An electron and a repulsive charge in a slit ball: local-energy bounds

In effective atomic units, H = −½∇² + 1/r acts in the 3D continuum region r < 2, 0 < φ < 2π, with ψ = 0 at r = 2 and ψ = 0 on the flat part of the boundary. The wave function is regular at r = 0. Bound E, the second level with the angular factor (sin θ)^(1/2) sin(φ/2), from both sides. Levels are counted within that sector.

Bounds, including intermediate ones, are rounded outwards (lower ones down, upper ones up). Gaps and shortfalls come from the printed numbers.

Since 1/r ≥ 0.5, and the second level without it is at least 6.152, E ≥ 6.652.

The angular factor is an eigenfunction of the angular Laplacian with eigenvalue −3/4. Put r = 2x and write the radial function as r^(1/2) f(x). On 0 < x < 1,
  Hf = [−x f″ − 3f′ + 4f]/(8x).
The boundary condition is f(1) = 0. Any such f with one simple node and a bounded local energy e = Hf/f is the second eigenfunction of H − e, with eigenvalue 0, so E lies between the extremes of e. The node is put at x = 4/7. For e to stay finite, f needs f′(0) = (4/3)f(0) (the cusp), f″(1) = −3f′(1) and f″(4/7) = −(21/4)f′(4/7).

The simplest choice is f = 5712 + 7616x − 78077x² + 107358x³ − 43883x⁴ + 1274x⁵ = (1 − x)(4 − 7x)(1428 + 5831x − 5983x² + 182x³). Then e = (81885 − 15151x + 364x²)/(5712 + 23324x − 23932x² + 728x³), which is least near x = 0.55 and greatest at x = 0, so 6.44 ≤ E ≤ 14.34.

Degree 7 allows:
  f = (1 − x)(4 − 7x)(48 + 196x + 96x² − 493x³ + 151x⁴ + 56x⁵) = 192 + 256x − 1436x² − 1656x³ + 6699x⁴ − 4888x⁵ + 441x⁶ + 392x⁷,
  f′ = 256 − 2872x − 4968x² + 26796x³ − 24440x⁴ + 2646x⁵ + 2744x⁶,
  f″ = −2872 − 9936x + 80388x² − 97760x³ + 13230x⁴ + 16464x⁵,
  8x·Hf = 12512x + 19096x² − 167400x³ + 197876x⁴ − 40720x⁵ − 22932x⁶ + 1568x⁷,
  e = (782 + 3344x − 2635x² − 731x³ + 56x⁴)/(96 + 392x + 192x² − 986x³ + 302x⁴ + 112x⁵).
Expand both polynomials in x^j(1 − x)^(5 − j):
j | numerator | denominator | ratio
0 | 782 | 96 | 8.15
1 | 7254 | 872 | 8.32
2 | 18561 | 2720 | 6.82
3 | 19248 | 2902 | 6.63
4 | 7975 | 954 | 8.36
5 | 816 | 108 | 7.56
The denominators are positive, so f has no other zero and e is a weighted mean of the ratios. Rows 3 and 4 prove 6.63 ≤ E ≤ 8.36. Subdivision sharpens that to 7.13 ≤ E ≤ 8.16, with e least near x = 0.51.

Degree 9 does better:
  f = (1 − x)(4 − 7x)(108 + 441x + 287x² − 710x³ − 912x⁴ + 996x⁵ + 112x⁶ − 196x⁷) = 432 + 576x − 2947x² − 2910x³ + 6171x⁴ + 9046x⁵ − 16892x⁶ + 4956x⁷ + 2940x⁸ − 1372x⁹,
  f′ = 576 − 5894x − 8730x² + 24684x³ + 45230x⁴ − 101352x⁵ + 34692x⁶ + 23520x⁷ − 12348x⁸,
  f″ = −5894 − 17460x + 74052x² + 180920x³ − 506760x⁴ + 208152x⁵ + 164640x⁶ − 98784x⁷,
  8x·Hf = 25880x + 31862x² − 159744x³ − 291926x⁴ + 847000x⁵ − 379796x⁶ − 215376x⁷ + 147588x⁸ − 5488x⁹,
  e = (3235 + 12879x + 9788x² − 32112x³ + 438x⁴ + 9926x⁵ − 392x⁶)/(432 + 1764x + 1148x² − 2840x³ − 3648x⁴ + 3984x⁵ + 448x⁶ − 784x⁷).
Expand both polynomials in x^j(1 − x)^(7 − j):
j | numerator | denominator | ratio
0 | 3235 | 432 | 7.488
1 | 35524 | 4788 | 7.419
2 | 154997 | 20804 | 7.450
3 | 323238 | 44480 | 7.267
4 | 340675 | 46872 | 7.268
5 | 177568 | 23012 | 7.716
6 | 41185 | 5460 | 7.543
7 | 3762 | 504 | 7.464
Rows 3 and 5, rounded outwards, prove 7.267 ≤ E ≤ 7.717. Subdivision sharpens that to 7.364 ≤ E ≤ 7.544, with e least near x = 0.39.

The next level in the sector is Δ ≈ 6.97 higher. Polynomials that share a numerical solution's node, near x = 0.5689, are fitted to flatten e about its energy. Checked exactly, they give:
degree | lower | upper | gap/Δ | seconds
7 | 7.16 | 7.78 | 0.089 | 0.01
9 | 7.420 | 7.454 | 0.0049 | 0.02
11 | 7.4373 | 7.4385 | 1.7e-4 | 0.02
13 | 7.437908 | 7.437932 | 3.4e-6 | 0.03
16 | 7.437919853 | 7.437919872 | 2.7e-9 | 0.07

At E ≈ 7.438 the eigenfunction's series begins 1 + 1.33x − 6.77x² − 7.09x³ + 15.6x⁴ + 13.8x⁵, and f/432 begins 1 + 1.33x − 6.82x² − 6.74x³ + 14.3x⁴ + 20.9x⁵. The printed f of degree 9 has ⟨r⟩ ≈ 1.045, against 1.048 for the eigenfunction (both uncertified). Its bounds are 0.026 Δ apart, while its mean energy is only 5.0e-5 Δ below E (from unrounded values). With the node held at 4/7, the fit of degree 16 gives only 7.35 ≤ E ≤ 7.55, a gap of 0.029 Δ. The comparison bound falls short of the best upper bound by 0.11 Δ (potential's minimum).

Local-energy bounds on the same level as the outer wall moves:
outer wall's r | lower | upper
1.4 | 14.4038 | 14.4039
1.8 | 9.0268 | 9.0269
2 | 7.4379 | 7.4380
2.6 | 4.6232 | 4.6233